LiH³⁺ along a magnetic field of 2.4e10 T

Nuclei of charges 3 and 1 are fixed on the z axis at −0.02 and 0.02, at distances r₁ and r₂ from the electron. In atomic units the nonrelativistic electron has H = ½(p + A)² − 50000 − 3/r₁ − 1/r₂, with A = 50000(−y, x, 0), so B = 100000, and the lowest Landau level is at 0. In the 3D continuum, enclose E, the lowest level with L_z = −1.

Bounds, including those on constants and percentages, are rounded outwards (lower ones down, upper ones up), as are the least and greatest depths. Gaps and percentages come from the printed numbers.

A share 0.0063 of p²/2 holds the united charge's level n = 2 at −2/0.0063, and lowers the Landau level by 100000(1 − √0.9937) ≈ 315, so E ≥ −633.

The Landau level n costs 100000n. Let Vₙ(z) be the attraction's element between levels 0 and n. A unit charge at the origin has V₀ = √50000·[(1 − 2ζ²)g + 2ζ]/2, with ζ = √50000·|z| and g = √π exp(ζ²) erfc ζ. That peaks at ½√(50000π) ≤ 199, where (Vₙ/V₀)² = 1/8, 3/64 and 25/1024 for n = 1, 2, 3, and falls as 1/|z| − 0.00002/|z|³. On n ≥ 1, a computed matrix norm gives 1/r ≤ 0.73n√B, so the attraction uses at most 4·0.73/√100000 ≤ 0.0093 of those levels' cost. Completing the square on them puts E between the lowest levels of the 1D wells V₀ (of all the nuclei) and
  W = V₀ + Y/0.9907,  Y = Σ Vₙχₙ over all n ≥ 1.
Freezing z gives χₙ = Vₙ/(100000n), and Schur's test allows the smoothed χₙ = (100000n + ½p_z²)⁻¹Vₙ. The table's Y is summed from unrounded Vₙ.
z | axial attraction | V₀ | V₁ | V₂ | frozen Y | smoothed Y
−0.02 | ∞ | 619 | 210 | 130 | 0.59 | 0.43
0 | 200 | 191 | 5.79 | 0.42 | 3.4e-4 | 3.9e-4
0.02 | ∞ | 272 | 70.7 | 43 | 0.066 | 0.049
0.0215 | 739 | 256 | 57.9 | 31 | 0.041 | 0.035
0.023 | 403 | 230 | 40.6 | 18 | 0.019 | 0.019
0.026 | 232 | 185 | 19.1 | 5.8 | 0.0038 | 0.0046
0.032 | 141 | 132 | 5.38 | 0.79 | 2.9e-4 | 3.7e-4
0.05 | 76.2 | 75.3 | 0.598 | 0.018 | 3.6e-6 | 3.8e-6
0.14 | 27.1 | 27.1 | 0.0185 | 3.5e-5 | 3.4e-9 | 3.4e-9

A well of given area binds most as a delta function. With V₀ ≤ min(199, 1/distance) per unit charge, V₀'s part above 120 has area at most 8 ln(796/120), and the frozen term adds 0.0052, making 15.15 at most. So E ≥ −120 − 15.15²/2 ≥ −235.

The nodes of u″ = −q²u, q² = 2(depth + ε), count the levels below ε. Take ε = −179 with the frozen W's greatest depth in each step, and ε = −100 with V₀'s least. Start from u′/u = 14.7 and 14.1, for the depths 70.7 and 0 further left, and carry q and u′/u unrounded.
z | greatest | q | final u′/u | least | q | final u′/u
−0.07 to −0.05 | 113 | 11.5i | 13.4 | 70.4 | 7.69i | 12.0
−0.05 to −0.037 | 184 | 3.16 | 11.3 | 112 | 4.90 | 10.1
−0.037 to −0.03 | 277 | 14.0 | 9.21 | 182 | 12.8 | 8.34
−0.03 to −0.025 | 418 | 21.9 | 6.51 | 276 | 18.8 | 6.31
−0.025 to −0.022 | 554 | 27.4 | 4.17 | 417 | 25.2 | 4.32
−0.022 to −0.018 | 620 | 29.7 | 0.619 | 553 | 30.1 | 0.668
−0.018 to −0.014 | 557 | 27.5 | −2.41 | 388 | 24.0 | −1.64
−0.014 to −0.009 | 389 | 20.5 | −4.57 | 272 | 18.5 | −3.39
−0.009 to −0.001 | 273 | 13.7 | −6.32 | 195 | 13.8 | −5.06
−0.001 to 0.014 | 207 | 7.48 | −7.91 | 177 | 12.4 | −8.01
0.014 to 0.023 | 273 | 13.7 | −10.4 | 206 | 14.6 | −10.7
0.023 to 0.03 | 230 | 10.1 | −11.9 | 144 | 9.38 | −12.2
0.03 to 0.05 | 146 | 8.12i | −13.9 | 75.3 | 7.03i | −14.9
Beyond 0.05 the depths 75.5 and 0 add a node if u′/u < −14.4 and −14.1. With 0 and 1 nodes, −179 ≤ E ≤ −100.

With fine steps, and χ₁ to χ_N smoothed and used in the trial f(z)(|0⟩ + Σχₙ|n⟩):
N | lower | upper | gap/binding | seconds
0 | −139.379 | −139.339 | 0.029% | 0.6
1 | −139.376 | −139.360 | 0.011% | 0.6
3 | −139.376 | −139.364 | 0.0086% | 0.6
10 | −139.3750 | −139.3649 | 0.0072% | 0.6
40 | −139.3750 | −139.3650 | 0.0072% | 0.6
Relative gaps use the electron's binding energy at the best upper bound, 139.365, or about 3790 eV. The adiabatic approximation, which keeps V₀ alone, has its level between −139.3487 and −139.3393. So the fine steps account for a gap of at most 0.0068%, and that approximation misses between 0.011% and 0.026% of the binding. The binding energy is overstated 4.5 times by the shared kinetic energy and 1.69 times by the delta-well inequality.

The adiabatic state has ⟨V₀⟩ ≈ 193, ⟨z⟩ ≈ −0.011 and √⟨z²⟩ ≈ 0.0546 (uncertified), and rms distance from the axis √(4/100000) ≈ 0.00632.

At spacing R the nuclei repel with 3/R:
R | E from | to | total from | to
0.01 | −152.272 | −152.261 | 147.728 | 147.739
0.02 | −148.554 | −148.543 | 1.446 | 1.457
0.03 | −144.016 | −144.005 | −44.016 | −44.005
0.04 | −139.375 | −139.365 | −64.375 | −64.365
0.06 | −130.935 | −130.924 | −80.935 | −80.924
0.08 | −124.128 | −124.118 | −86.628 | −86.618
0.16 | −109.962 | −109.953 | −91.212 | −91.203
These points don't bracket a minimum. A lone Li²⁺ with L_z = −1 has its lowest level between −101.014 and −101.005, below every total here.